A moment bootstrap for the Kondo lattice model on the square lattice at n = 5/8

Spin-½ electrons move on an infinite two-dimensional lattice. Each site i also has a localized spin ½, labelled i′. The bond vectors, in the lattice basis, are (1,0), (0,1). Each site has four bonds.

  H = −Σ_bonds t T_ij + Σ_sites J_K S_i·S_i′,

with T_ij = Σ_σ (c†_iσ c_jσ + h.c.), n_i = n_i↑ + n_i↓ and S_i the spin at i. Here t = 1 and J_K = 6. There are n = 5/8 electrons per site, and e is the ground-state energy per site. Which families of operators raise the lower bound on e most?

Bounds on e are rounded outwards (lower ones down, upper ones up). Gaps and percentages come from the rounded bounds.

For any operators O_a, the matrix ⟨O_a† O_b⟩ is positive semidefinite. The expectation values (moments) of a ground state averaged over the symmetries of H obey this. So the least energy of all symmetric moments that do, and that have the given density, is a lower bound, which a sum of squares certifies. Sites are named by position, so 10 is the site at (1,0). The equation of motion
  [c↑(11), H] = −[c↑(01) + c↑(10) + c↑(12) + c↑(21)] + 3(S(11′)·σ c(11))↑
suggests which O to try, with σ the Pauli matrices.

Positive density matrices on single bonds, kept throughout, give e ≥ −4.2291. At that optimum the amplitudes g = ⟨c†_i↑ c_j↑⟩ around the unprimed orbital of a site have Σg² = 4 × 0.240² ≈ 0.230, above Pauli's limit ⟨n↑⟩(1 − ⟨n↑⟩) = 0.313 × 0.687 ≈ 0.215. Operators are taken from windows: those of radius 0 to 2, counted in bonds, around the site 00 hold 1, 5 and 13 sites. Taking as O every c_i and c†_i in the largest window gives −4.1859. That optimum has Σg² = 4 × 0.206² ≈ 0.170. The orbital is empty, spin up, spin down or doubly occupied with probabilities 0.3877, 0.2998, 0.2998 and 0.0127, for which Cauchy–Schwarz allows 0.2998(√0.3877 + √0.0127)² ≈ 0.162, so no state has these moments. Adding b_iσ = (2n_i,−σ − 1)c_iσ and S_i′ c_i gives −3.5270. With windows of radius 0, 1 and 2 this bound is −4.2291, −3.5673 and −3.5270.

Upper bounds come from trial states. Uncorrelated sites, filled at random so as to minimize just the on-site terms, have energy −2.8125. A Fermi sea among frozen local spins (hardly any net spin) gives e ≤ −1.8683. Separate strips holding 3/4 of the bonds, in matrix-product states of bond dimension 120, give e ≤ −3.3035. A gap is the distance from a lower bound to −3.3035, relative to the energy −2.8125 + 3.3035 = 0.4910 gained over the uncorrelated sites.

Each round now tries every remaining family and keeps the best. One-site operators fill the window of radius 2, and the others that of radius 1, which has 4 bonds. Here a pair i, j is a bond; a triple i, j, k is any three connected sites; l is two bonds from i; ñ_i = n_i − 1. Adjoints and all spin components are included, and an index may be primed. A ground state also has ⟨[H, O]⟩ = 0, which is tried for number-conserving O of low degree whose equation needs no new moments. Each entry is the rise of the rounded lower bound, in percent of the distance 0.2235 from −3.5270 to the upper bound, and 0 stands for anything under 0.05.
family | new moments at first | round 1 | round 2 | round 3 | round 4 | round 5 | round 6
{n_i, n_i², S_i S_i′, S_i, c†_i c_j} | 113 | 0 | 0 | 0 | 0 | 0 | 0.1
{c_i c_i, c_i c_j} | 16 | 0 | 0 | 0 | 0 | 0.1 | 0
ñ_i c_j | 38 | 1.0 | 3.3 | 2.1 | kept | kept | kept
S_i c_j | 108 | 6.0 | kept | kept | kept | kept | kept
c†_i c_j c_j | 38 | 1.7 | 2.6 | 0.9 | 1.4 | kept | kept
S_i S_j | 26 | 0 | 0 | 0 | 0 | 0 | 0
S_i b_j | 108 | 3.7 | 5.3 | kept | kept | kept | kept
ñ_i b_j | 38 | 0.8 | 1.2 | 1.2 | 0.5 | 0.5 | 0.3
ñ_i ñ_j c_k | 170 | 0 | 0 | 0 | 0 | 0 | 0
c_i c_l | 11 | 0 | 0 | 0 | 0 | 0 | 0
S_i c_l | 155 | 1.9 | 2.1 | 1.4 | 1.0 | 1.1 | kept
S_i S_l | 55 | 0 | 0.1 | 0.2 | 0.1 | 0.1 | 0
⟨[H, O]⟩ = 0 | 0 | no equations | 0.9 | 0.3 | 0 | 0.4 | 0.6
Once S_i c_j is in, the gain from ñ_i c_j grows from 1.0% to 3.3%.

In the ladder each row adds to those above it. The last columns are some uncertified means at one optimum. Sums and limits use their unrounded values.
added | moments | largest matrix | seconds for this solve alone | lower bound | gap | S_i·S_i′ | T_ij | Σg² | its Cauchy–Schwarz limit
bonds only | 36 | 10 | <0.1 | −4.2291 | 189% | −0.385 | 0.959 | 0.230 | 0.180
c_i | 43 | 13 | <0.1 | −4.1859 | 180% | −0.423 | 0.824 | 0.170 | 0.162
{b_i, S_i′ c_i} | 85 | 39 | 0.1 | −3.5270 | 46% | −0.445 | 0.429 | 0.046 | 0.134
S_i c_j | 193 | 55 | 0.3 | −3.5135 | 43% | −0.444 | 0.423 | 0.045 | 0.135
S_i b_j | 305 | 71 | 0.6 | −3.5017 | 40% | −0.444 | 0.420 | 0.044 | 0.139
ñ_i c_j | 355 | 79 | 0.7 | −3.4970 | 39% | −0.443 | 0.419 | 0.044 | 0.141
c†_i c_j c_j | 401 | 87 | 1 | −3.4938 | 39% | −0.443 | 0.417 | 0.043 | 0.143
S_i c_l | 636 | 111 | 3 | −3.4914 | 38% | −0.443 | 0.416 | 0.043 | 0.143
⟨[H, O]⟩ = 0 | 636 | 111 | 2 | −3.4900 | 38% | −0.444 | 0.413 | 0.043 | 0.144
all the others at once | 1239 | 137 | 7 | −3.4882 | 38% | −0.444 | 0.412 | 0.043 | 0.144

From the bound −3.4900 after round 6, leaving out {b_i, S_i′ c_i} costs 0.2977; c_i costs 0.1137; S_i c_j costs 0.0130; ñ_i c_j costs 0.0060; c†_i c_j c_j costs 0.0046; S_i b_j costs 0.0037; S_i c_l costs 0.0028; ⟨[H, O]⟩ = 0 costs 0.0014.

The gap 0.1847 of the best bound splits among the terms of H by the difference of their uncertified means:
term | coefficient per site | mean in the bound | in the best trial state | part of the gap
S_i·S_i′ | 6 | −0.4439 | −0.4516 | −0.046
T_ij | −2 | 0.4124 | 0.2970 | 0.231

Result: −3.4882 ≤ e ≤ −3.3035, a gap of 38%.